Choosing N-representability conditions beyond P, Q and G: three C–H σ bonds and one lone pair of isopropylamine with its C3–H11 bond stretched to 1.70 Å

Isopropylamine (C₃H₉N, SMILES CC(C)N, with its heavy atoms numbered from the left), with its C3–H11 bond stretched from 1.09 to 1.70 Å. Bond lengths in Å: C3–H9, C3–H10 1.09. We keep 8 electrons in 7 atom-centred combinations of RHF/6-31G orbitals, and freeze the other 26. They are 1 = sp(C3→H9), 2 = s(H9), 3 = sp(C3→H10), 4 = s(H10), 5 = sp(C3→H11), 6 = s(H11), 7 = sp(N).

H = Σ h_pq E_pq + ½ Σ (pq|rs)(E_pq E_rs − δ_qr E_ps), where E_pq = a_p†a_q + b_p†b_q, and a and b annihilate up and down electrons. Our bounds are for this finite model, defined by these rounded integrals, with h_pq = h_qp, (pq|rs) = (qp|rs) = (rs|pq) and all others zero. Repulsion integrals under 6 were replaced by their mean field. All energies are in millihartree.
h11 = −3118, h22 = −2352, h33 = −3135, h44 = −2414, h55 = −2990, h66 = −2149, h77 = −2204, h12 = −396, h13 = −107, h14 = −72, h15 = −51, h16 = −26, h17 = −15, h23 = −72, h24 = −46, h25 = −25, h26 = −21, h27 = 19, h34 = −395, h35 = −70, h36 = −23, h37 = 7, h45 = −24, h46 = −20, h47 = 4, h56 = −104, h57 = 4, h67 = 4
(11|11) = 797, (11|22) = 493, (11|33) = 649, (11|44) = 375, (11|55) = 607, (11|66) = 286, (11|77) = 183, (22|22) = 821, (22|33) = 375, (22|44) = 263, (22|55) = 364, (22|66) = 216, (22|77) = 142, (33|33) = 799, (33|44) = 492, (33|55) = 607, (33|66) = 286, (33|77) = 192, (44|44) = 819, (44|55) = 364, (44|66) = 216, (44|77) = 173, (55|55) = 665, (55|66) = 353, (55|77) = 190, (66|66) = 682, (66|77) = 158, (77|77) = 716
(12|12) = 14, (13|13) = 68, (14|14) = 6, (15|15) = 63, (23|23) = 6, (25|25) = 6, (34|34) = 14, (35|35) = 63, (45|45) = 6, (56|56) = 9
(11|13) = 29, (11|14) = 22, (11|15) = 17, (11|16) = 6, (11|17) = −9, (11|23) = 6, (11|34) = −22, (11|35) = −22, (11|36) = 6, (11|45) = 14, (11|56) = −27, (22|12) = 24, (22|13) = 24, (22|14) = 14, (22|15) = 8, (22|16) = 6, (22|23) = −21, (22|24) = −7, (22|25) = −25, (22|26) = −9, (22|34) = −7, (22|35) = −21, (22|56) = −8, (33|12) = −21, (33|13) = 29, (33|14) = 7, (33|15) = −21, (33|16) = 6, (33|17) = −8, (33|23) = 21, (33|25) = 14, (33|35) = 16, (33|56) = −27, (44|12) = −7, (44|13) = 25, (44|14) = −21, (44|15) = −21, (44|23) = 14, (44|24) = −7, (44|34) = 24, (44|35) = 8, (44|36) = 6, (44|45) = −25, (44|46) = −9, (44|56) = −8, (55|12) = −15, (55|13) = −8, (55|14) = 16, (55|15) = 28, (55|17) = −6, (55|23) = 15, (55|25) = 15, (55|34) = −15, (55|35) = 27, (55|45) = 15, (55|56) = −15, (66|13) = −11, (66|15) = 22, (66|25) = 12, (66|35) = 22, (66|45) = 11, (77|13) = −11, (77|15) = −9
(12|13) = 6, (13|15) = −9, (13|25) = −6, (13|34) = 6, (13|35) = −9, (13|45) = −6, (14|15) = 6, (15|16) = −6, (15|35) = 10, (15|45) = 6, (23|35) = 6, (25|35) = 6, (35|36) = −6

How cheaply can we bound the energy E of the lowest singlet to within 0.2? The variational 2-RDM (two-electron reduced density matrix) lower bound, or bootstrap, is a semidefinite program. Its unknowns are the one- and two-body moments (expectation values), and it minimizes ⟨H⟩ under conditions that the true state meets. The moments that it finds, the minimizer, need not be those of any state. They can be taken real, and averaged over spin rotations. We start with the sum rules ⟨N⟩ = 8, ⟨E_pq N⟩ = 8⟨E_pq⟩ and ⟨S²⟩ = 0, and with ⟨O†O⟩ ≥ 0 for every O that removes two electrons (the P condition), adds two (Q) or moves one (G). At each step we try further conditions, going on to larger ones, up to a limit, if none gains much. We shortlist them by their results, and from that list keep the cheapest that meets the target, or else the cheapest that gains at least half as much as the best.

For orbital 1, say, α1 = a1†a1, β1 = b1†b1, α1′ = 1 − α1, and S1 is its spin. A configuration lists the number of electrons in each orbital. The upper bound comes from a trial state, here the lowest singlet eigenvector, at −13575.900. Its main configurations, with their weights rounded down, are 1111112 23.7%, 2011112 10.6%, 1120112 10.5%, 1102112 6.2%, 0211112 6.2%, 1111022 5.4%. Numbers are computed in floating point unless they are called proved. Proved bounds are rounded outwards. Unproved energies and gains can be off by 1 in their last digit, as we round them so that they add up. Working uses the printed numbers, an expectation value given without working uses the unrounded moments, and a 0 may be a small number rounded.

Step 1. P, Q and G give −13581.076, which leaves a gap of 5.176. We show a few of the moments, rounded, in units of 10⁻⁴. We mostly pick ones that differ a lot from the trial state's, or that a test below depends on.
moment | meaning | trial state | minimizer
S1·S5 | spin correlation of sp(C3→H9) and sp(C3→H11) | 164 | 231
S2·S6 | spin correlation of s(H9) and s(H11) | 160 | 223
S3·S4 | spin correlation of sp(C3→H10) and s(H10) | −4352 | −4416
S3·S5 | spin correlation of sp(C3→H10) and sp(C3→H11) | 162 | 232
S4·S6 | spin correlation of s(H10) and s(H11) | 156 | 220
E31 | an electron from sp(C3→H9) to sp(C3→H10) | −141 | −121
E51 | an electron from sp(C3→H9) to sp(C3→H11) | 188 | 202
Against the trial state, the minimizer changes the terms of H that move no electrons by −8.09. Among the others, it saves most on moving an electron from sp(C3→H9) to sp(C3→H10) (−0.45), then an electron from sp(C3→H9) to sp(C3→H11) (−0.36), then a pair from sp(C3→H9) to sp(C3→H10) (−0.33).

Erdahl's T1 condition is ⟨O†O + OO†⟩ ≥ 0 for any sum O of products of three annihilators. The three-body terms cancel. T2 is like T1, but for products of a creator followed by two annihilators. The negative eigenvalues of the whole T1 matrix, over spin orbitals, add up to −1246 in those units, with most weight on products of the orbitals 345 (6%), 125 (6%), 356 (5%) and 456 (5%). Those of T2 add up to −5718, led by 5†56 (3%), 6†56 (2%), 5†34 (2%) and 5†12 (2%).

To find the numbered tests, we scan thousands of simple inequalities at the minimizer, and pick a few that it breaks, favouring short ones with a large estimated gain.

(1) This tests the amplitude for moving two electrons from sp(C3→H9) to s(H10) and sp(C3→H11) with the T1 operators u = a3a4b5, v = a1b1a3 and w = b3a4a5, writing (u,v) for ⟨u†v + vu†⟩.
(u,u) = ⟨α3α4β5 + α3′α4′β5′⟩ = ⟨1 − α3 − α4 − β5 + α3α4 + α3β5 + α4β5⟩ = 10000 − 5539 − 4462 − 4807 + 5 + 2525 + 2279 = 1
(v,v) = ⟨α1β1α3 + α1′β1′α3′⟩ = ⟨1 − α1 − β1 − α3 + α1β1 + α1α3 + β1α3⟩ = 10000 − 5567 − 5567 − 5539 + 2627 + 3071 + 2993 = 2018
(w,w) = ⟨β3α4α5 + β3′α4′α5′⟩ = ⟨1 − β3 − α4 − α5 + β3α4 + β3α5 + α4α5⟩ = 10000 − 5539 − 4462 − 4807 + 2949 + 2525 + 2124 = 2790
(u,v) = ⟨a4†b5†b1a1⟩ = −77
(u,w) = ⟨−a3†b5†b3a5⟩ = 154
(v,w) = 0
For O = 20u + v − w, (O,O) = 400(1) + 2018 + 2790 + 40(−77) − 40(154) − 2(0) = −4032, which is impossible. The trial state gives 4284. Mixing in 4032/8316 ≈ 48% of the trial state would repair it, so alone it can close at most that much of the gap.

Braces limit O to some orbitals. Three sets in braces give the orbitals for each of O's three factors. Doublet or quartet limits O to that spin. We can ask that a few orbitals have a positive reduced density matrix, with only the electron numbers and spins that the other orbitals can complete. Its higher moments are new unknowns, shared with any other condition on those orbitals.
A condition's cost is its number of Lagrange multipliers: one for an equation or inequality, and r(r + 1)/2 for each spin block with r rows, which makes 3724 for P, Q and G. Its least eigenvalue is that of its matrix at the current minimizer, in the moments' units, with a row for each distinct product of operators. Its gain is the rise in the bound when we add it and solve again. A density matrix has a row for each allowed state. Higher moments are chosen to make the least eigenvalue as large as possible, even where kept conditions share them.
To search for good orbitals for a type of condition, we estimate the gains of many choices, solve with up to three of the most promising, and list the best. Other candidates may just take the orbitals of a numbered test. In all we solve with 14 conditions, and list 7.
condition | cost | least eigenvalue | gain
(1) alone | 1 | – | 0.220
(1) with any coefficients | 6 | −10 | 0.267
T1 on {5}{4,6}{3,4,5,6} | 61 | −23 | 0.723
density matrix of {3,4,5} | 105 | −1.8 | 0.572
quartet T2 on {1,3,5}†{3,5,6}{4,5,6} | 171 | −23 | 0.930
T2 on {1,2,3,4,5,7}†{6}{5,6} | 192 | −29 | 0.708
quartet T1 on {1,2,3,4,5,6} | 210 | −13 | 0.399
We keep T1 on {5}{4,6}{3,4,5,6}, and the gap falls to 4.453.

Step 2.
moment | meaning | trial state | minimizer
S1·S2 | spin correlation of sp(C3→H9) and s(H9) | −4333 | −4394
S1·S5 | spin correlation of sp(C3→H9) and sp(C3→H11) | 164 | 256
S2·S5 | spin correlation of s(H9) and sp(C3→H11) | −174 | −258
E51 | an electron from sp(C3→H9) to sp(C3→H11) | 188 | 226
E53 | an electron from sp(C3→H10) to sp(C3→H11) | 266 | 287

The negative eigenvalues of T1 add up to −948, led by 125 (7%), 126 (6%), 156 (5%) and 256 (5%). Those of T2 add up to −4179, led by 5†12 (3%), 6†12 (3%), 1†12 (2%) and 5†56 (2%).

(2) This tests the amplitude for moving an electron from sp(N) to sp(C3→H9) with the T1 operators u = a1a2b5, v = b1a2a5 and w = a2b5a7.
(u,u) = ⟨α1α2β5 + α1′α2′β5′⟩ = ⟨1 − α1 − α2 − β5 + α1α2 + α1β5 + α2β5⟩ = 10
(v,v) = ⟨β1α2α5 + β1′α2′α5′⟩ = ⟨1 − β1 − α2 − α5 + β1α2 + β1α5 + α2α5⟩ = 2767
(w,w) = ⟨α2β5α7 + α2′β5′α7′⟩ = ⟨α7′ + α2β5 − α2α7′ − β5α7′⟩ = 2276
(u,v) = ⟨−a1†b5†b1a5⟩ = 171
(u,w) = ⟨−a1†a7 + a1†a7α2 + a1†a7β5⟩ = 131
(v,w) = ⟨−a5†b1†b5a7⟩ = −6
For O = 17u − v − w, (O,O) = 289(10) + 2767 + 2276 − 34(171) − 34(131) + 2(−6) = −2347, which is impossible. The trial state gives 2029.

We solve with 34 conditions, and list 12. From a long list like this one we also drop some at random, but never the best of all.
condition | cost | least eigenvalue | gain
(2) with any coefficients | 6 | −8.1 | 0.172
quartet T2 on {1,2,5} | 45 | −7.0 | 0.112
T1 on {1}{5,6}{1,2,7} | 65 | −21 | 0.391
quartet T2 on {1,3,5}†{3,5,6}{4,5,6} | 171 | −9.3 | 0.276
T2 on {1,2}†{1,2}{5,6} | 172 | −31 | 0.297
quartet T1 on {1,2,3,4,5,6} | 210 | −10 | 0.237
T1 on {1,2,5,7} | 220 | −14 | 0.211
density matrices of {1,2,5}, {1,2,6} and {1,5,6} | 315 | −1.8 | 0.422
quartet T2 on {1,2,3,5,6}†{1,5,6}{2,5,6} | 465 | −23 | 0.697
T1 on {1,2,3,5,6} | 875 | −31 | 1.071
density matrix of {1,2,3,5} | 902 | −0.62 | 1.125
quartet T2 on {1,2,4,5,6}†{1,4,5,6}{3,4,5,6} | 1275 | −18 | 1.331
We keep quartet T2 on {1,2,3,5,6}†{1,5,6}{2,5,6}, and the gap falls to 3.756.

Step 3.
moment | meaning | trial state | minimizer
S1·S6 | spin correlation of sp(C3→H9) and s(H11) | −174 | −222
S3·S4 | spin correlation of sp(C3→H10) and s(H10) | −4352 | −4392
S4·S5 | spin correlation of s(H10) and sp(C3→H11) | −173 | −220
E41 | an electron from sp(C3→H9) to s(H10) | 17 | 42
E51 | an electron from sp(C3→H9) to sp(C3→H11) | 188 | 237

The negative eigenvalues of T1 add up to −718, led by 345 (6%), 125 (6%), 346 (6%) and 123 (6%). Those of T2 add up to −2944, led by 6†34 (2%), 5†34 (2%), 3†34 (2%) and 5†12 (2%).

(3) This tests the amplitude for moving an electron from sp(C3→H11) to s(H11) with the T1 operators u = a3a4a5 and v = a3a4a6.
(u,u) = ⟨α3α4α5 + α3′α4′α5′⟩ = ⟨1 − α3 − α4 − α5 + α3α4 + α3α5 + α4α5⟩ = 10000 − 5538 − 4460 − 4816 + 7 + 2674 + 2133 = 0
(v,v) = ⟨α3α4α6 + α3′α4′α6′⟩ = ⟨1 − α3 − α4 − α6 + α3α4 + α3α6 + α4α6⟩ = 10000 − 5538 − 4460 − 5190 + 7 + 2860 + 2322 = 1
(u,v) = ⟨−a6†a5 + a6†a5α3 + a6†a5α4⟩ = −4541 + 2534 + 2013 = 6
For O = u − v, (O,O) = 0 + 1 − 2(6) = −11, which is impossible. The trial state gives 7.2.

We solve with 15 conditions, and list 7.
condition | cost | least eigenvalue | gain
(3) with any coefficients | 3 | −6.0 | 0.060
T1 on {3}{4}{5,6} | 13 | −6.0 | 0.060
quartet T1 on {1,2,3,4,5,6} | 210 | −12 | 0.290
density matrix of {1,3,4,5} | 902 | −0.49 | 1.418
quartet T2 on {1,2,3,5,6}†{2,4,5,6}{3,4,5,6} | 1275 | −13 | 1.021
T2 on {1,2,4,5,6,7}†{3,4}{3,4,5} | 1347 | −19 | 0.435
T1 on {1,2,3}{1,2,3,4}{1,2,4,5,6} | 1411 | −24 | 1.264
We keep the density matrix of {1,3,4,5}, and the gap falls to 2.338.

Step 4.
moment | meaning | trial state | minimizer
S1·S5 | spin correlation of sp(C3→H9) and sp(C3→H11) | 164 | 206
S2·S5 | spin correlation of s(H9) and sp(C3→H11) | −174 | −213
S2·S6 | spin correlation of s(H9) and s(H11) | 160 | 201
E42 | an electron from s(H9) to s(H10) | 168 | 202
E51² | a pair from sp(C3→H9) to sp(C3→H11) | −64 | −122
Against the trial state, the minimizer changes the terms of H that move no electrons by −3.69. Among the others, it saves most on moving a pair from sp(C3→H9) to sp(C3→H11) (−0.36), then an electron from s(H9) to s(H10) (−0.35), then an electron from sp(C3→H10) to sp(C3→H11) (−0.26).

The negative eigenvalues of T1 add up to −522, led by 125 (8%), 126 (7%), 345 (6%) and 124 (5%). Those of T2 add up to −2073, led by 6†12 (3%), 5†12 (3%), 5†56 (2%) and 6†56 (2%).

We solve with 22 conditions, and list 10.
condition | cost | least eigenvalue | gain
density matrix of {1,5,6} | 105 | −0.43 | 0.099
quartet T1 | 630 | −12 | 0.210
density matrix of {1,3,5,6} | 902 | −0.31 | 0.889
T1 on {2,6}{1,2,3,5}{1,3,5,6,7} | 1264 | −11 | 0.553
quartet T2 on {1,2,3,4,5}†{1,4,5,6}{3,4,5,6} | 1275 | −10 | 0.176
T1 on {1,2,3}{1,2,3,4}{1,2,4,5,6} | 1411 | −14 | 0.300
T2 on {1,2,3,4,5,6,7}†{1,6}{5,6} | 1456 | −14 | 0.163
T1 on {1,2,3,4,5,6} | 2695 | −20 | 1.151
quartet T2 on {1,2,3,5,6}†{1,3,4,5,6}{2,3,4,5,6} | 2850 | −15 | 0.892
T2 on {1,2,3,5,6}†{1,2,5,6}{1,2,5,6} | 3705 | −14 | 0.304
We keep the density matrix of {1,3,5,6}, and the gap falls to 1.449.

Step 5.
moment | meaning | trial state | minimizer
S3·S6 | spin correlation of sp(C3→H10) and s(H11) | −172 | −203
S4·S5 | spin correlation of s(H10) and sp(C3→H11) | −173 | −199
E42 | an electron from s(H9) to s(H10) | 168 | 194
E51² | a pair from sp(C3→H9) to sp(C3→H11) | −64 | −94
E64E56 | electrons from s(H10) to s(H11) and from s(H11) to sp(C3→H11) | −292 | −263

The negative eigenvalues of T1 add up to −521, led by 125 (7%), 126 (7%), 345 (6%) and 123 (5%). Those of T2 add up to −2049, led by 2†12 (2%), 5†12 (2%), 6†12 (2%) and 4†12 (2%).

(4) This tests the amplitude for moving an electron from s(H10) to sp(C3→H11) with the T1 operators u = a3a4a6, v = a3a5a6 and w = a4a5a6.
(u,u) = ⟨α3α4α6 + α3′α4′α6′⟩ = ⟨1 − α3 − α4 − α6 + α3α4 + α3α6 + α4α6⟩ = 0
(v,v) = ⟨α3α5α6 + α3′α5′α6′⟩ = ⟨1 − α3 − α5 − α6 + α3α5 + α3α6 + α5α6⟩ = 6
(w,w) = ⟨α4α5α6 + α4′α5′α6′⟩ = ⟨1 − α4 − α5 − α6 + α4α5 + α4α6 + α5α6⟩ = 6
(u,v) = ⟨−a5†a4 + a5†a4α3 + a5†a4α6⟩ = −5
(u,w) = ⟨a5†a3 − a5†a3α4 − a5†a3α6⟩ = 3
(v,w) = ⟨−a4†a3 + a4†a3α5 + a4†a3α6⟩ = 3
For O = 2u + v − w, (O,O) = 4(0) + 6 + 6 + 4(−5) − 4(3) − 2(3) = −26, which is impossible. The trial state gives 21.1.

We solve with 10 conditions, and list 6.
condition | cost | least eigenvalue | gain
T1 on {6}{3,4}{4,5} | 34 | −4.4 | 0.025
T1 on {3,4,5,6} | 220 | −6.9 | 0.063
T2 on {3,4,5,6}†{3,5}{4,6} | 664 | −5.7 | 0.025
T1 on {1,2,5,6}{2,3,4,5}{1,3,4,5,6} | 2421 | −19 | 0.487
quartet T2 on {1,2,3,4,5,6,7}†{2,4,5,6}{3,4,5,6} | 2485 | −16 | 0.267
T1 on {1,2,3,4,5,6} | 2695 | −20 | 0.607
We keep T1 on {1,2,5,6}{2,3,4,5}{1,3,4,5,6}, and the gap falls to 0.962.

Step 6.
moment | meaning | trial state | minimizer
S3·S5 | spin correlation of sp(C3→H10) and sp(C3→H11) | 162 | 177
S3·S6 | spin correlation of sp(C3→H10) and s(H11) | −172 | −192
S4·S5 | spin correlation of s(H10) and sp(C3→H11) | −173 | −191
E17 | an electron from sp(N) to sp(C3→H9) | 538 | 554
E32 | an electron from s(H9) to sp(C3→H10) | 56 | 59

The negative eigenvalues of T1 add up to −76, led by 126 (10%), 125 (9%), 123 (9%) and 124 (8%). Those of T2 add up to −598, led by 2†12 (5%), 1†12 (4%), 6†12 (3%) and 4†12 (3%).

T2′ extends T2 by letting each of its two squares add its own single annihilators, on any of the same orbitals, to O.
We solve with 7 conditions, and list 6.
condition | cost | least eigenvalue | gain
quartet T1 | 630 | −0.74 | 0.013
density matrix of {1,2,3,5} | 902 | −0.08 | 0.159
T1 on {1,2,3,4,5,6} | 2695 | −4.7 | 0.120
quartet T2 on {1,2,3,5}†{1,2,3,4,6}{2,3,4,5,6,7} | 3240 | −5.3 | 0.258
all of T1 | 6958 | −8.4 | 0.424
T2′ on {1,2,3,4,5,6,7}†{1,2,5,6}{1,2,5,6} | 8904 | −9.1 | 0.112
We keep quartet T2 on {1,2,3,5}†{1,2,3,4,6}{2,3,4,5,6,7}, and the gap falls to 0.704.

Step 7.
moment | meaning | trial state | minimizer
S1·S5 | spin correlation of sp(C3→H9) and sp(C3→H11) | 164 | 178
S1·S6 | spin correlation of sp(C3→H9) and s(H11) | −174 | −189
S2·S5 | spin correlation of s(H9) and sp(C3→H11) | −174 | −189
E31 | an electron from sp(C3→H9) to sp(C3→H10) | −141 | −138
E32 | an electron from s(H9) to sp(C3→H10) | 56 | 59
Against the trial state, the minimizer changes the terms of H that move no electrons by −1.05. Among the others, it saves most on moving an electron from s(H9) to sp(C3→H10) (−0.11), then an electron from sp(C3→H9) to sp(C3→H10) (−0.08), then a pair from sp(C3→H9) to sp(C3→H11) (−0.07).

The negative eigenvalues of T1 add up to −39, led by 122 (13%), 126 (8%), 125 (8%) and 112 (7%). Those of T2 add up to −354, led by 2†12 (5%), 1†12 (4%), 6†12 (3%) and 4†34 (2%).

We solve with 7 conditions, and list 6.
condition | cost | least eigenvalue | gain
density matrices of {1,2,3}, {1,2,4}, {1,2,5} and {1,2,6} | 420 | 0.01 | 0.010
quartet T1 | 630 | −0.55 | 0.007
density matrix of {1,2,3,5} | 902 | −0.07 | 0.128
all of T1 | 6958 | −4.3 | 0.216
T2′ on {1,2,3,4,5}†{1,2,3,5,6}{1,2,3,4,5,6} | 20428 | −13 | 0.440
T2 on {1,2,3,4,5,6}†{1,2,3,6}{1,2,3,4,5,6} | 22098 | −9.3 | 0.256
We keep T2′ on {1,2,3,4,5}†{1,2,3,5,6}{1,2,3,4,5,6}, and the gap falls to 0.264.

Step 8.
moment | meaning | trial state | minimizer
S1·S6 | spin correlation of sp(C3→H9) and s(H11) | −174 | −180
S2·S4 | spin correlation of s(H9) and s(H10) | 100 | 105
S2·S5 | spin correlation of s(H9) and sp(C3→H11) | −174 | −180
E17 | an electron from sp(N) to sp(C3→H9) | 538 | 546
E32 | an electron from s(H9) to sp(C3→H10) | 56 | 57

The negative eigenvalues of T1 add up to −12, led by 122 (24%), 125 (17%), 112 (16%) and 126 (7%). Those of T2 add up to −58, led by 2†12 (9%), 1†12 (6%), 6†12 (4%) and 4†12 (4%).

We solve with 5 conditions, and list 4.
condition | cost | least eigenvalue | gain
quartet T1 | 630 | −0.20 | 0.003
density matrix of {1,2,3,5} | 902 | −0.01 | 0.045
quartet T2 on {1,2,3,4,5,6}†{1,3,4,5,6,7}{2,3,4,5,6,7} | 8001 | −1.3 | 0.032
T2 on {1,2,3,4,5,6}†{1,2,3,6}{1,2,3,4,5,6} | 22098 | −1.1 | 0.050
We keep the density matrix of {1,2,3,5}, and the gap falls to 0.219.

We stop here, at our limit of eight steps.

These eight additions cost 29321, and fall short of the target. Leaving out each addition in turn would lose 0.000, 0.000, 0.067, 0.048, 0.002, 0.047, 0.357 and 0.045. For comparison, P, Q and G would leave 0.950 with all of T1 at a cost of 6958, or 0.075 with all of T2′ at a cost of 74781.

For the conditions that we kept, the Lagrange multipliers write H as a constant plus terms with nonnegative expectation values (a sum-of-squares certificate, too long to print). Rounding them and the trial state, checking in exact arithmetic and rounding the result outwards proves −13576.120 ≤ E ≤ −13575.900.
Evaluating the certificate in the trial state shows where the remaining gap is, rounded so as to add up: 0.003 in P, 0.005 in Q, 0.036 in G, 0.012 in the density matrix of {1,3,4,5}, 0.006 in the density matrix of {1,3,5,6}, 0.008 in T1 on {1,2,5,6}{2,3,4,5}{1,3,4,5,6}, 0.030 in quartet T2 on {1,2,3,5}†{1,2,3,4,6}{2,3,4,5,6,7}, 0.101 in T2′ on {1,2,3,4,5}†{1,2,3,5,6}{1,2,3,4,5,6} and 0.018 in the density matrix of {1,2,3,5}. The other conditions have under 0.001 each.